Order of two Bloch levels at k = (0, 1/2, 1) in a rhombohedral lattice with space group R3̄c

A particle in the infinite continuum has H = −∇² + V, with

V = −0.2 C₁ − 0.2 C₂
C₁ = cos(x − 2z) + cos(y + 2z) + cos(x − y + 2z)
C₂ = [sin(2x − y) − sin(x − 2y) − sin(x + y)] sin 3z

The coordinates are the phases bᵢ·r of the conventional cell's reciprocal basis, so ∇² = ∂x² + ∂x∂y + ∂y² + 0.1∂z², with energies in units of ħ²b₁²/2m. Reciprocal vectors G = (h, j, l) have integer entries with j + l − h divisible by 3, and |G|² = h² + hj + j² + 0.1l².

At Bloch vector k = (0, 1/2, 1), sector A is odd under (x, y, z) → (−x + y, y, z + π) and (−x, −y, −z). Sector B is even under (−x, −y, −z), and odd under (−x + y, y, z + π). Bound their lowest levels, E_A and E_B, and Δ = E_B − E_A.

Bounds are rounded outwards (lower ones down, upper ones up), and each term in a sum's upper bound is rounded up. Percentages, and bounds on Δ for this V, come from the printed numbers.

Term by term V ≥ −(0.2×3 + 0.2×3) = −1.2, and subdividing the cell proves V ≥ v = −0.601.

Sector A has symmetrized waves of kinetic energy 0.35, 0.75, 1.65, …, of which ten are needed.

function | kinetic energy t | mean square
f₁ = sin(y/2 + z) | 0.35 | 1/2
f₂ = cos(x − y/2) sin 3z | 1.65 | 1/4
f₃ = sin(x − 3y/2 + z) − sin(x + y/2 − z) | 1.85 | 1
f₄ = sin(x − 3y/2 − 2z) + sin(x + y/2 + 2z) | 2.15 | 1
f₅ = sin(3y/2 + 3z) | 3.15 | 1/2
f₆ = sin(x − 3y/2 + 4z) + sin(x + y/2 − 4z) | 3.35 | 1
f₇ = sin(2x − 3y/2 + 2z) + sin(2x − y/2 − 2z) | 3.65 | 1
f₈ = sin(2x − 3y/2 − 4z) + sin(2x − y/2 + 4z) | 4.85 | 1
f₉ = sin(x − 5y/2 + 2z) + sin(x + 3y/2 − 2z) | 5.15 | 1
f₁₀ = sin(x − 5y/2 − 4z) + sin(x + 3y/2 + 4z) | 6.35 | 1

C₁f₁ = −(1/2) f₁ + f₂ − (1/2) f₃ + (1/2) f₅
C₂f₁ = −(1/4) f₄ + (1/4) f₆ + (1/4) f₇ − (1/4) f₈ − (1/4) f₉ + (1/4) f₁₀
Vf₁ = 0.1 f₁ − 0.2 f₂ + 0.1 f₃ + 0.05 f₄ − 0.1 f₅ − 0.05 f₆ − 0.05 f₇ + 0.05 f₈ + 0.05 f₉ − 0.05 f₁₀

So f₁ has energy θ = 0.35 + 0.1 = 0.45, and squared couplings (after normalization) w₂ = 0.2²/2 = 0.02, w₃ = 0.1²×2 = 0.02, w₄ = 0.05²×2 = 0.005, w₅ = 0.1² = 0.01, w₆ = 0.05²×2 = 0.005, w₇ = 0.05²×2 = 0.005, w₈ = 0.05²×2 = 0.005, w₉ = 0.05²×2 = 0.005 and w₁₀ = 0.05²×2 = 0.005. W = V − v is nonnegative with mean 0.701 in f₁, so Cauchy–Schwarz gives W ≥ |Wf₁⟩⟨Wf₁|/⟨f₁, Wf₁⟩ (Aronszajn). This rank-one term lifts the lowest level of −∇² + v from −0.251 to at least E, for any E between that and the next level, 0.149, at which Σ w/(t + v − E) ≤ 0.701²/(E + 0.251) − 0.701. At E = 0.14 the left side is 0.02/0.909 + 0.02/1.109 + 0.005/1.409 + 0.01/2.409 + 0.005/2.609 + 0.005/2.909 + 0.005/4.109 + 0.005/4.409 + 0.005/5.609 ≤ 0.023 + 0.019 + 0.004 + 0.005 + 0.002 + 0.002 + 0.002 + 0.002 + 0.001 = 0.060 and the right is at least 0.555, so E_A ≥ 0.14. V averages 0 in f₂, so f₁ + u f₂ has energy (0.45 − 0.2 u + 0.825 u²)/(1 + 0.5 u²), and u = 0.16 gives E_A ≤ 0.44.

Sector B starts at t = 0.35, 1.65, 1.85, …, of which ten are needed.

function | t | mean square
g₁ = cos(y/2 + z) | 0.35 | 1/2
g₂ = cos(x − y/2) cos 3z | 1.65 | 1/4
g₃ = cos(x − 3y/2 + z) + cos(x + y/2 − z) | 1.85 | 1
g₄ = cos(x − 3y/2 − 2z) − cos(x + y/2 + 2z) | 2.15 | 1
g₅ = cos(3y/2 + 3z) | 3.15 | 1/2
g₆ = cos(x − 3y/2 + 4z) − cos(x + y/2 − 4z) | 3.35 | 1
g₇ = cos(2x − 3y/2 + 2z) − cos(2x − y/2 − 2z) | 3.65 | 1
g₈ = cos(2x − 3y/2 − 4z) − cos(2x − y/2 + 4z) | 4.85 | 1
g₉ = cos(x − 5y/2 + 2z) − cos(x + 3y/2 − 2z) | 5.15 | 1
g₁₀ = cos(x − 5y/2 − 4z) − cos(x + 3y/2 + 4z) | 6.35 | 1

C₁g₁ = (1/2) g₁ + g₂ + (1/2) g₃ + (1/2) g₅
C₂g₁ = −(1/4) g₄ + (1/4) g₆ − (1/4) g₇ + (1/4) g₈ + (1/4) g₉ − (1/4) g₁₀
Vg₁ = −0.1 g₁ − 0.2 g₂ − 0.1 g₃ + 0.05 g₄ − 0.1 g₅ − 0.05 g₆ + 0.05 g₇ − 0.05 g₈ − 0.05 g₉ + 0.05 g₁₀

Here θ = 0.35 − 0.1 = 0.25, and w₂ = 0.2²/2 = 0.02, w₃ = 0.1²×2 = 0.02, w₄ = 0.05²×2 = 0.005, w₅ = 0.1² = 0.01, w₆ = 0.05²×2 = 0.005, w₇ = 0.05²×2 = 0.005, w₈ = 0.05²×2 = 0.005, w₉ = 0.05²×2 = 0.005 and w₁₀ = 0.05²×2 = 0.005. Now W has mean 0.501, and E = 0.197 lies between −0.251 and 1.049. The sum is 0.02/0.852 + 0.02/1.052 + 0.005/1.352 + 0.01/2.352 + 0.005/2.552 + 0.005/2.852 + 0.005/4.052 + 0.005/4.352 + 0.005/5.552 ≤ 0.0235 + 0.0191 + 0.0037 + 0.0043 + 0.0020 + 0.0018 + 0.0013 + 0.0012 + 0.0010 = 0.0579, against 0.501²/0.448 − 0.501 ≥ 0.0592, so E_B ≥ 0.197. V averages 0 in g₂, so g₁ + u g₂ has energy (0.25 − 0.2 u + 0.825 u²)/(1 + 0.5 u²), and u = 0.14 gives E_B ≤ 0.236.

So far −0.243 ≤ Δ ≤ 0.096, which leaves the order open. Now let P project on a sector's n functions of least kinetic energy, listed above or not. Ritz's upper bound ignores the rest. Schur's lower bound keeps the couplings to them, but lowers V to −0.601 among them. Aronszajn's lowers W = V + 0.601 ≥ 0 to WP(PWP)⁻¹PW, and also bounds the second level, which Temple's inequality needs.

sector | n | Ritz (upper) | Schur | Aronszajn | Temple | (upper − best lower)/splitting | time
A | 1 | 0.45 | 0.14 | 0.14 | no bound | 157% | 5 ms
A | 3 | 0.434 | 0.397 | 0.399 | 0.223 | 18% | 5 ms
A | 8 | 0.4149 | 0.4063 | 0.4065 | 0.3208 | 4.3% | 6 ms
A | 18 | 0.40862 | 0.40771 | 0.40772 | 0.39228 | 0.46% | 9 ms
A | 40 | 0.407817 | 0.407799 | 0.407799 | 0.407255 | 0.0091% | 11 ms
A | 89 | 0.40780046 | 0.40780030 | 0.40780030 | 0.40779244 | 8.1×10⁻⁵% | 28 ms
B | 1 | 0.250 | 0.192 | 0.198 | 0.154 | 26% | 5 ms
B | 3 | 0.222 | 0.207 | 0.208 | 0.192 | 7.1% | 5 ms
B | 7 | 0.2162 | 0.2096 | 0.2097 | 0.1988 | 3.3% | 5 ms
B | 16 | 0.2116 | 0.2105 | 0.2105 | 0.2072 | 0.56% | 7 ms
B | 38 | 0.210614 | 0.210599 | 0.210599 | 0.210509 | 0.0076% | 11 ms
B | 84 | 0.21060010 | 0.21059996 | 0.21059996 | 0.21059846 | 7.1×10⁻⁵% | 28 ms

Hence −0.19720050 ≤ Δ ≤ −0.19720020, and B is lower. Among all the levels at this k (uncertified), E_A is band 2 and E_B is band 1.

First-order perturbation theory gives Δ = −0.2. Second order gives 0.45 − 0.02/1.3 − 0.02/1.5 − 0.005/1.8 − 0.01/2.8 − 0.005/3 − 0.005/3.3 − 0.005/4.5 − 0.005/4.8 − 0.005/6 ≈ 0.40876 for A, which is provably too high, by about 0.49% of |Δ|. For B it gives 0.25 − 0.02/1.3 − 0.02/1.5 − 0.005/1.8 − 0.01/2.8 − 0.005/3 − 0.005/3.3 − 0.005/4.5 − 0.005/4.8 − 0.005/6 ≈ 0.20876, which is provably too low, by about 0.93% of |Δ|.

With λV in place of V, second order predicts Δ ≈ −0.2 λ.

λ | predicted | certified Δ
−1 | 0.200 | [0.197, 0.198]
0.25 | −0.0500 | [−0.0500, −0.0499]
0.5 | −0.100 | [−0.0997, −0.0996]
1 | −0.200 | [−0.198, −0.197]
2 | −0.400 | [−0.380, −0.379]
4 | −0.800 | [−0.678, −0.677]